Onsager's bound for 13 line charges in a round harmonic trap

13 classical line charges (or point vortices) move in a plane, each of charge q = 1. A pair at distance r has the energy −qq′ ln r, and the trap gives each particle ρ²/2, where ρ is its distance from the centre. A charge 10 of the same sign is fixed at the centre. Enclose the lowest energy E₀.

Bounds are rounded outwards (lower ones down, upper ones up). Gaps come from the printed bounds.

Onsager's idea is to smear each charge over a disc of radius a. By Newton's theorem that can only lower the repulsions, and it adds the self-energy q²(1/8 − ½ ln a). The result is a charged fluid, whose energy is convex in its density, so it can't lie below the fluid's equilibrium.

The fluid. A layer that encloses the charge y balances at ρ² = y, and adds (y/2)(1 − ln y) per unit charge, whose integral is y²(3/8 − ¼ ln y). Here y runs from 10 to 23, so ρ runs from 3.1623 to 4.7958 and the energy is −196.2295.

Smearing also raises a particle's trap energy by (1/4)qa². The two costs are least at a² = q, when the disc has the fluid's density, and then total q²(3/8 − ½ ln a). So a = 1, and with the unrounded a each particle costs 0.375. Subtracting 4.8750 gives E₀ ≥ −201.1045.

The best of 300 numerical descents gives −201.1045 ≤ E₀ ≤ −201.0213. Its particles lie at these ρ:
fluid | crystal | 2a | median distance to the nearest particle
3.16–4.80 | 13 at 4.00 | 2.00 | 1.91

Overlapping discs account for 0.3% of the gap (uncertified, from unrounded values): 13 pairs within 2.00, the closest at 1.91. The rest is the smeared crystal's energy above the fluid's. Relative to Σq² = 13, the gap is 0.64%. Other shapes, each at its best size, do no better:
smearing | lower bound | gap
hollow rings | −201.733 | 5.5%
Gaussian clouds | −201.356 | 2.6%